Ground state of 21 particles with the Coulomb repulsion 1/r on a hemisphere

21 identical classical particles lie on the part z ≥ 0 of the sphere ρ² + z² = 1 (ρ is the distance from the z axis). Each of the 210 pairs adds v = 1/r, with r the straight-line distance. Enclose the lowest energy E₀ over all configurations.

Bounds are rounded outwards (lower ones down, upper ones up). Gaps come from the printed bounds.

The tangent in r² at r = 1.45 gives v ≥ 1.0344 − 0.16401r² (rounded outwards). All points lie in a ball of squared radius 1, so Σ_pairs r² ≤ 441, and E₀ ≥ 144.8. A regular 21-gon at ρ = 1 has the distances 0.298, 0.59, 0.868, 1.127, 1.36, 1.564, 1.732, 1.862, 1.95, 1.994. Unrounded, they give v = 3.35, 1.70, 1.15, 0.888, 0.735, 0.640, 0.577, 0.537, 0.513, 0.501, so E₀ ≤ 222.5.

The best of 600 numerical descents (point group C1), with its particles grouped by place on the meridian, and with distances and energies from the unrounded positions:
particles | ρ | z | azimuths φ (°) | nearest r | Σv within
1 | 0.0005 | 1 | – | 0.817 | 0
7 | 0.746 | 0.666 | 37 88 140 191 243 294 346 | 0.647 | 21.6242
13 | 1 | 0 | 0 28 55 83 111 138 166 194 221 249 277 305 332 | 0.478 | 72.3475
Pairs between rows add 8.5628 (1 with 2), 9.1924 (1 with 3), 74.5053 (2 with 3). The total, verified and rounded up, gives E₀ ≤ 186.233.

Let K(x, x′) = Σ_m K_m(s, s′) cos m(φ − φ′), s being the place on the meridian. If each K_m is a positive semidefinite form in a few functions of s, then Σ_ij K, with i = j included, is a sum of squares. Subtracting it and sharing the one-body terms among the pairs gives E₀ ≥ 210 min [v − 2K(x, x′) + W(x) + W(x′)] with W = −K(x, x)/20. With functions adapted to the trial configuration above, a semidefinite program picks K at sampled positions, and the minimum is then bounded rigorously on small cells that cover all positions. Its dual, the relaxed optimum, is a pair distribution that no configuration need have. The table gives its (uncertified) particle count and mean z in zones cut midway between the rows above. Gaps are relative to 21a|v′(a)| = 43.9, with a = 0.478 the median nearest distance.
functions for m = 0, 1, … | relaxed optimum | lower bound | gap | seconds
4 2 1 1 | 0.01 at 0.98, 5.09 at 0.81, 15.9 at ≈0 | 167.9 | 42% | 6.7
5 3 2 2 2 1 | 0.15 at 0.97, 6.35 at 0.75, 14.5 at ≈0 | 180.78 | 12% | 7.5
6 5 4 4 3 2 2 1 1 | 1.31 at 0.97, 6.56 at 0.65, 13.13 at ≈0 | 185.232 | 2.3% | 7.5
8 7 6 6 5 4 4 4 3 2 2 1 1 | 1.31 at 0.98, 6.93 at 0.65, 12.76 at ≈0 | 186.200 | 0.075% | 9.0
11 9 9 8 8 7 7 6 6 5 4 4 3 3 2 1 1 1 | 1.24 at 0.98, 6.95 at 0.65, 12.81 at ≈0 | 186.213 | 0.046% | 21

A harmonic costs nothing on a thin ring where its own sum vanishes. On the trial's largest row, the unrounded angles give Σ_ij cos m(φ − φ′) = 7×10⁻⁸, 0, 0, 0, 0, 0.001, 0.002, 0, 0, 0, 0, 1×10⁻⁵, 168.99, 1×10⁻⁵ for m = 1 to 14. Most of the best kernel's gap of 0.020 is lost in passing from sampled positions to whole cells.

The number n of particles with z > cos(9π/64) ≈ 0.904 is 1 in the trial and 1.24 in the best kernel's relaxed optimum. Once n is fixed, pairs with two, one or no particles there can have separate minima. For n = 1 a new kernel gives 20 × 0.883906 + 190 × 0.887058 ≥ 186.219. One more kernel is made for n = 0 and one for n = 2 to 21 together (63 s in all), and each n takes the best bound from any kernel, the earlier ones included:
n | E, at least
0 | 186.428
1 | 186.219
2 | 186.226
3 | 186.347
4 to 21 | 186.464
Bounds above 186.233 rule out all but n = 1 and 2 for a ground state. In all, 186.219 ≤ E₀ ≤ 186.233, a gap of 0.032% against the tangent's 94%.